A local average in the hard-core lattice gas on the medial bow-tie lattice with two types of bond

The infinite medial bow-tie lattice has sites A to E in each cell (x,y). With a bare letter meaning cell 0, the bonds of type 1 are the translates of A–B, A–C, A–D(0,−1), A–E(0,−1), B–C(−1,0), B–D, C–E and D–E(−1,0); those of type 2 are the translates of B–C and D–E. Each site holds n = 0 or 1 particles. The Boltzmann weight has a factor (1 − nᵢnⱼ) for each bond of type 1 and (1/4)^(nᵢnⱼ) for each bond of type 2. Bound ⟨nᵢ⟩ on site C, averaged over the lattice's symmetries, in any periodic Gibbs state.

Bounds are rounded outwards (lower ones down, upper ones up), and the gaps between them come from the printed numbers.

Averaging over lattice symmetries keeps a state Gibbs. In a Gibbs state any finite set of free sites has Boltzmann probabilities given its boundary (the Dobrushin–Lanford–Ruelle equations), but the boundary's distribution is unknown. So any quantity's average lies between its least and greatest conditional mean, and terms that average to zero by symmetry may be added to it first. The tables give these conditional means, with one boundary state for each distinct row of means, and in each ⟨X⟩ is the wanted average. Boundary states that break an exclusion, or leave the free sites no allowed state, cannot occur and are left out.

Let site 0 = B be free, with the boundary 1 = A, 2 = C(−1,0), 3 = D, 4 = C. Take X = n₀ and Y = n₂. By symmetry ⟨X⟩ = ⟨Y⟩.
boundary | odds 0:1 | X | Y | X − (X − Y) | X − (1/3)(X − Y)
0000 | 1:1 | 1/2 | 0 | 0 | 1/3
0001 | 4:1 | 1/5 | 0 | 0 | 0.133
0010 | 1:0 | 0 | 0 | 0 | 0
0100 | 1:0 | 0 | 1 | 1.000 | 1/3
X − (X − Y) is least at 0000, 0001 and 0010, so ⟨X⟩ ≥ 0. X − (1/3)(X − Y) is greatest at 0000 and 0100, so ⟨X⟩ ≤ 1/3.

Let sites 0 = A and 1 = B be free, with the boundary 2 = C, 3 = D(0,−1), 4 = E(0,−1), 5 = C(−1,0), 6 = D. Take X = n₁, Y = (n₂ + n₃ + n₄ + n₅ + n₆)/5, V = n₅ and W = n₆. By symmetry ⟨X⟩ = ⟨Y⟩, ⟨X⟩ = ⟨V⟩ and ⟨V⟩ = ⟨W⟩.
boundary | odds 00:01:10 | X | Y | V | W | X − (10/31)(X − Y) − (6/31)(X − V) − (3/31)(V − W) | X − (1/3)(X − V) − (1/3)(V − W)
00000 | 1:1:1 | 1/3 | 0 | 0 | 0 | 5/31 | 0.222
00001 | 1:0:1 | 0 | 1/5 | 0 | 1 | 5/31 | 1/3
00010 | 1:0:1 | 0 | 1/5 | 1 | 0 | 5/31 | 0
00011 | 1:0:1 | 0 | 2/5 | 1 | 1 | 0.323 | 1/3
00100 | 1:1:0 | 1/2 | 1/5 | 0 | 0 | 0.306 | 1/3
00101 | 1:0:0 | 0 | 2/5 | 0 | 1 | 0.226 | 1/3
00110 | 1:0:0 | 0 | 2/5 | 1 | 0 | 0.226 | 0
00111 | 1:0:0 | 0 | 3/5 | 1 | 1 | 0.387 | 1/3
01100 | 1:1:0 | 1/2 | 2/5 | 0 | 0 | 0.371 | 1/3
01101 | 1:0:0 | 0 | 3/5 | 0 | 1 | 0.290 | 1/3
01110 | 1:0:0 | 0 | 3/5 | 1 | 0 | 0.290 | 0
01111 | 1:0:0 | 0 | 4/5 | 1 | 1 | 0.452 | 1/3
10000 | 4:1:0 | 1/5 | 1/5 | 0 | 0 | 5/31 | 0.133
10100 | 4:1:0 | 1/5 | 2/5 | 0 | 0 | 0.226 | 0.133
11100 | 4:1:0 | 1/5 | 3/5 | 0 | 0 | 0.290 | 0.133
11101 | 1:0:0 | 0 | 4/5 | 0 | 1 | 0.355 | 1/3
11110 | 1:0:0 | 0 | 4/5 | 1 | 0 | 0.355 | 0
11111 | 1:0:0 | 0 | 1 | 1 | 1 | 0.516 | 1/3
X − (10/31)(X − Y) − (6/31)(X − V) − (3/31)(V − W) is least at 00000, 00001 and two other rows, so ⟨X⟩ ≥ 5/31. X − (1/3)(X − V) − (1/3)(V − W) is greatest at 00001, 00011 and eight other rows, so ⟨X⟩ ≤ 1/3.

Let sites 0 = C(−1,0) and 1 = B be free, with the boundary 2 = A(−1,0), 3 = E(−1,0), 4 = B(−1,0), 5 = A, 6 = D, 7 = C. Take X = (n₀ + n₁)/2 and Y = (n₃ + n₆)/2. By symmetry ⟨X⟩ = ⟨Y⟩.
boundary | odds 00:01:10 | X | Y | X − (X − Y) | X − (1/7)(X − Y)
000000 | 1:1:1 | 1/3 | 0 | 0 | 2/7
000001 | 4:1:4 | 5/18 | 0 | 0 | 0.238
000010 | 1:0:1 | 1/4 | 1/2 | 0.500 | 2/7
000100 | 1:0:1 | 1/4 | 0 | 0 | 0.214
001001 | 4:1:1 | 1/6 | 0 | 0 | 0.143
001010 | 4:0:1 | 1/10 | 1/2 | 0.500 | 0.157
001100 | 4:0:1 | 1/10 | 0 | 0 | 0.086
010100 | 1:0:0 | 0 | 1/2 | 0.500 | 0.071
100100 | 1:0:0 | 0 | 0 | 0 | 0
X − (X − Y) is least at 000000, 000001 and four other rows, so ⟨X⟩ ≥ 0. X − (1/7)(X − Y) is greatest at 000000 and 000010, so ⟨X⟩ ≤ 2/7.

Let sites 0 = A, 1 = B and 2 = C be free, with the boundary 3 = D(0,−1), 4 = E(0,−1), 5 = C(−1,0), 6 = D, 7 = B(1,0), 8 = E. Take X = (n₁ + n₂)/2, Y = (n₃ + n₄ + n₅ + n₆ + n₇ + n₈)/6 and V = (n₃ + n₄)/2. By symmetry ⟨X⟩ = ⟨Y⟩ and ⟨X⟩ = ⟨V⟩.
boundary | odds 000:001:010:011:100 | X | Y | V | X − (5/9)(X − Y) + (5/27)(X − V) | X − (4/11)(X − Y) + (3/11)(X − V)
000000 | 4:4:4:1:4 | 5/17 | 0 | 0 | 5/27 | 0.267
000001 | 1:0:1:0:1 | 1/6 | 1/6 | 0 | 0.198 | 0.212
000011 | 1:0:1:0:1 | 1/6 | 1/3 | 0 | 0.290 | 0.273
000101 | 1:0:0:0:1 | 0 | 1/3 | 0 | 5/27 | 0.121
000111 | 1:0:0:0:1 | 0 | 1/2 | 0 | 0.278 | 0.182
001111 | 1:0:0:0:1 | 0 | 2/3 | 0 | 0.370 | 0.242
010000 | 4:4:4:1:0 | 5/13 | 1/6 | 1/2 | 0.242 | 235/858
010001 | 1:0:1:0:0 | 1/4 | 1/3 | 1/2 | 0.250 | 0.212
010011 | 1:0:1:0:0 | 1/4 | 1/2 | 1/2 | 0.343 | 0.273
010101 | 1:0:0:0:0 | 0 | 1/2 | 1/2 | 5/27 | 0.045
010111 | 1:0:0:0:0 | 0 | 2/3 | 1/2 | 0.278 | 0.106
011111 | 1:0:0:0:0 | 0 | 5/6 | 1/2 | 0.370 | 0.167
110000 | 4:4:4:1:0 | 5/13 | 1/3 | 1 | 0.242 | 0.198
110001 | 1:0:1:0:0 | 1/4 | 1/2 | 1 | 0.250 | 0.136
110011 | 1:0:1:0:0 | 1/4 | 2/3 | 1 | 0.343 | 0.197
110101 | 1:0:0:0:0 | 0 | 2/3 | 1 | 5/27 | −0.030
110111 | 1:0:0:0:0 | 0 | 5/6 | 1 | 0.278 | 0.030
111111 | 1:0:0:0:0 | 0 | 1 | 1 | 0.370 | 0.091
X − (5/9)(X − Y) + (5/27)(X − V) is least at 000000, 000101 and two other rows, so ⟨X⟩ ≥ 5/27. X − (4/11)(X − Y) + (3/11)(X − V) is greatest at 010000, so ⟨X⟩ ≤ 235/858.

Using every such identity gives a linear program for the boundary states' probabilities. Each row below adds one set of free sites, which replaces any that it contains. Gaps are relative to |⟨nᵢ⟩|, which is 0.228 at the last row's midpoint.
region added | unknowns | ⟨nᵢ⟩ ≥ | ⟨nᵢ⟩ ≤ | gap | time
each single site | 19 | 0.135 | 0.334 | 87% | 0.01 s
B, C | 27 | 0.135 | 0.301 | 73% | <0.01 s
A, B | 52 | 0.185 | 0.273 | 39% | 0.02 s
C(−1,0), B | 67 | 0.192 | 0.245 | 23% | 0.03 s
B, C, D | 83 | 0.204 | 0.242 | 17% | 0.05 s
A, B, C | 87 | 0.207 | 0.238 | 14% | 0.04 s
B, C, D, E | 65 | 0.207 | 0.238 | 14% | 0.03 s
B, C, D, E, B(1,0) | 108 | 0.220 | 0.235 | 6.6% | 0.04 s
C(−1,0), B, C, D, E, B(1,0) | 120 | 0.220 | 0.234 | 6.1% | 0.04 s
B, C, D, E, B(1,0), C(1,0), D(1,0) | 264 | 0.222 | 0.233 | 4.8% | 0.2 s

In row 10, the range is [0.000, 0.501] from one region and its own symmetries alone, [0.190, 0.248] with identities between single sites and [0.222, 0.234] with those between pairs. The largest shifts, in total variation, that each neighbour alone can cause in a site's distribution sum to as much as 4×1/2 = 2.00, so Dobrushin's criterion does not apply. With the weight (1/4)^(nᵢnⱼ) changed to w^(nᵢnⱼ), row 10 gives [0.215, 0.226] at w = 1/10, [0.218, 0.229] at w = 1/6, [0.229, 0.241] at w = 2/5 and [0.236, 0.251] at w = 3/5.